Is the ground state in a magnetic field rotationally symmetric?

(a) A particle in the plane has H = −∇² − BL + B²r²/4 + v, with L its angular momentum, B = 10 and v = r⁴ + 16/r². Let E(m) be its lowest energy with L = m. Without a field the ground state has m = 0. Prove or refute that it still has.
(b) As in (a), with v = 2r⁴ + 16/r².

Bounds are rounded outwards (lower ones down, upper ones up). Differences and percentages come from the rounded numbers as printed.

(a) For ψ = rᵐe^(imθ)f(r) with m ≥ 0, f is a radial function in 2m + 2 dimensions with V = v + B²r²/4 − mB, and E(−m) = E(m) + 2mB.

For m = 5, V = r⁴ + 25r² − 50 + 16/r². Take f = φ = r e^(−5r²/2), so that f′/φ = 1/r − 5r. Averaging over the normalized φ², ⟨rⁿ⁺²⟩/⟨rⁿ⟩ = (n + 14)/10, so ⟨1/r²⟩ = 5/6, ⟨r²⟩ = 7/5 and ⟨r⁴⟩ = 56/25. Then
  kinetic = ⟨25r² − 10 + 1/r²⟩ = 35 − 10 + 5/6 = 155/6
  potential = ⟨r⁴ + 25r² − 50 + 16/r²⟩ = 56/25 + 35 − 50 + 40/3 = 43/75
and E(5) ≤ 155/6 + 43/75 = 3961/150 < 26.41.

For m = 0, V = r⁴ + 25r² + 16/r². For real W(r), integrating ‖ψ′ + Wψ‖² by parts gives H = A†A + U, with A = d/dr + W and U = V + div W − W², where div W = W′ + W/r (it is enough to treat ψ that vanish near r = 0). As A†A ≥ 0, E(0) ≥ inf U, and a number lies under U if the difference can be written with no negative term. With W = ar², U = (1 − a²)r⁴ + 25r² + 3ar + 16/r², and inf U is largest near a = 1.00. For W = r²,
  div W = 3r and W² = r⁴
  U = 25r² + 3r + 16/r²
  r²(U − 42) = 25r⁴ + 3r³ − 42r² + 16 = (r − 7/8)²(25r² + 187r/4 + 1323/64) + 49r/128 + 709/4096 ≥ 0
so E(0) ≥ 42.

So the claim is false. Uncertified, the levels for m = 0 to 5 are 51.145, 42.428, 36.069, 31.593, 28.493 and 26.368. The proved E(0) − E(5) ≥ 42 − 26.41 = 15.59 is 63% of the numerical difference.

(b) For m = 5, V = 2r⁴ + 25r² − 50 + 16/r². Take f = φ = r² e^(−3r²), so that f′/φ = 2/r − 6r. Averaging over the normalized φ², ⟨rⁿ⁺²⟩/⟨rⁿ⟩ = (n + 16)/12, so ⟨1/r²⟩ = 6/7, ⟨r²⟩ = 4/3 and ⟨r⁴⟩ = 2. Then
  kinetic = ⟨36r² − 24 + 4/r²⟩ = 48 − 24 + 24/7 = 192/7
  potential = ⟨2r⁴ + 25r² − 50 + 16/r²⟩ = 4 + 100/3 − 50 + 96/7 = 22/21
and E(5) ≤ 192/7 + 22/21 = 598/21 < 28.48.

For m = 0, V = 2r⁴ + 25r² + 16/r². With W = ar², U = (2 − a²)r⁴ + 25r² + 3ar + 16/r², and inf U is largest near a = 1.41. For W = 4r²/3,
  div W = 4r and W² = 16r⁴/9
  U = 2r⁴/9 + 25r² + 4r + 16/r²
  r²(U − 79/2) = 2r⁶/9 + 25r⁴ + 4r³ − 79r²/2 + 16 = (r − 3/4)²(2r⁴/9 + r³/3 + 203r²/8 + 335r/8 + 133/128) + 8(r − 11/8)² + r/256 + 595/2048 ≥ 0
so E(0) ≥ 79/2 = 39.5.

So the claim is false. Uncertified, the levels for m = 0 to 5 are 52.199, 43.527, 37.302, 33.041, 30.231 and 28.462. The proved E(0) − E(5) ≥ 39.5 − 28.48 = 11.02 is 46% of the numerical difference.